When does a Dirac level dive? Critical couplings of a Gaussian charge in two dimensions

In the continuum in two dimensions (ħ = c = 1, unit mass), the radial Dirac equations are G′ + κG/r = (1 + E − V)F and F′ − κF/r = (1 − E + V)G. Here V = −ζf, with f = erf(16r)/r. For κ = −1/2, 1/2 and −3/2, bound the ζ at which the lowest level reaches the lower continuum, E = −1. Errors are relative to that ζ.

Bounds are rounded outwards (lower ones down, upper ones up). Errors come from the printed numbers.

At E = −1, eliminating F leaves the form ∫[(G′ + κG/r)²/(ζf) + (2 − ζf)G²] dr, which is positive until the level dives. Completing the square with any y(r) gives ζ ≥ inf L, where L = (2 + y′ − 2κy/r)/((1 + y²)f). Setting the form to zero for a trial G, with averages in G², gives ζ ≤ (1 + √(1 + PK))/P, with P = ⟨f⟩ and K = ⟨(G′/G + κ/r)²/f⟩. From a simple start, and with coefficients from convex optimization, each step adds the term that does best and can be rounded and proved in interval arithmetic, with near ties going to the shorter formula. A few of the others, picked by rank, are compared with it, using unrounded and uncertified optima. The tables give L at a few radii, the lower bound's error, and the time to round and prove it. Errors are measured from the middle of a validated node count's interval.

Take κ = −1/2.
1. With y = 0.8, L = (2 + 0.8/r)/(1.64f) ≥ 0.623, tightest at r ≈ 0.093.
2. Adding r/(0.2 + r) removes 90% of the error. That gain would be 93% as large with e^(−5r) and 41% with e^(−20r). The constant drops out. With y = 2r/(0.2 + r), y′ + y/r = 10(2 + 5r)/(1 + 5r)² and L ≥ 0.923, tightest at r ≈ 0.080.
A node count gives 0.9556 < ζ < 0.9557.
step | L(0.01) | L(0.054) | L(0.14) | L(0.39) | L(1) | error | time
1 | 2.793 | 0.711 | 0.660 | 0.963 | 1.707 | 35% | 10 ms
2 | 1.140 | 0.945 | 0.948 | 0.928 | 1.044 | 3.4% | 20 ms
G = √r e^(−4.6r) has P ≈ 6.83816 and K = ⟨4.6²/f⟩ ≈ 4.67730, so ζ ≤ 0.987 (3.3%).

Take κ = 1/2.
1. With y = −0.8, L = (2 + 0.8/r)/(1.64f) ≥ 0.62, tightest at r ≈ 0.093.
2. Adding 1/√r removes 85% of the error. That gain would be 96% as large with 1/(0.005 + r). With y = 1 − 0.57/√r, y′ − y/r = −1/r + 0.855/r^(3/2) and L ≥ 1.14, tightest at r ≈ 0.064 and 0.39.
3. Adding 1/(0.05 + r) removes 76% of the error. That gain would be 83% as large with e^(−10r). With y = 1.95 − 1.7/√r + 0.393/(0.05 + r), y′ − y/r = −1.95/r + 2.55/r^(3/2) − 7.86(1 + 40r)/(r(1 + 20r)²) and L ≥ 1.208, tightest at r ≈ 0.013, 0.097 and 0.45.
A node count gives 1.22913 < ζ < 1.22914.
step | L(0.01) | L(0.047) | L(0.12) | L(0.33) | L(1) | error | time
1 | 2.79 | 0.77 | 0.64 | 0.89 | 1.71 | 50% | 10 ms
2 | 1.831 | 1.167 | 1.214 | 1.148 | 1.566 | 7.3% | 50 ms
3 | 1.215 | 1.246 | 1.213 | 1.216 | 1.345 | 1.7% | 0.1 s
G = r^(3/2) e^(−7.8r) has P ≈ 5.01243 and K = ⟨(2/r − 7.8)²/f⟩ ≈ 6.12393, so ζ ≤ 1.323 (7.6%). G = r^(5/2) e^(−13r^(1/3)) has P ≈ 4.10851 and K = ⟨(3/r − 13/(3r^(2/3)))²/f⟩ ≈ 3.82266, so ζ ≤ 1.2383 (0.75%).

Take κ = −3/2.
1. With y = 0.9, L = (2 + 2.7/r)/(1.81f) ≥ 1.63, tightest at r ≈ 0.11.
2. Adding r/(0.2 + r) removes 84% of the error. That gain would be 99% as large with r/√(0.04 + r²). With y = 0.09 + 1.87r/(0.2 + r), y′ + 3y/r = 0.27/r + 9.35(4 + 15r)/(1 + 5r)² and L ≥ 1.865, tightest at r ≈ 0.088 and 0.53.
3. Adding r/√(0.01 + r²) removes 45% of the error. That gain would be 96% as large with r e^(−50r). The constant drops out. With y = 1.4r/(0.2 + r) + 0.354r/√(0.01 + r²), y′ + 3y/r = 7(4 + 15r)/(1 + 5r)² + 14.16(1 + 75r²)/(1 + 100r²)^(3/2) and L ≥ 1.885, tightest at r ≈ 0.10 and 0.36.
A node count gives 1.90945 < ζ < 1.90946.
step | L(0.03) | L(0.082) | L(0.17) | L(0.36) | L(0.9) | error | time
1 | 3.03 | 1.69 | 1.68 | 1.89 | 2.49 | 15% | 10 ms
2 | 2.280 | 1.867 | 1.921 | 1.883 | 1.914 | 2.3% | 40 ms
3 | 2.144 | 1.894 | 1.901 | 1.885 | 2.006 | 1.3% | 70 ms
G = r^(3/2) e^(−10r) has P ≈ 6.25992 and K = ⟨10²/f⟩ ≈ 20.1498, so ζ ≤ 1.961 (2.7%). G = r³ e^(−17r^(1/3)) has P ≈ 5.38841 and K = ⟨(1.5/r − 17/(3r^(2/3)))²/f⟩ ≈ 15.9672, so ζ ≤ 1.9170 (0.40%).

The local and trial bounds alone prove that κ = −1/2 dives before κ = 1/2, and prove that κ = 1/2 dives before κ = −3/2.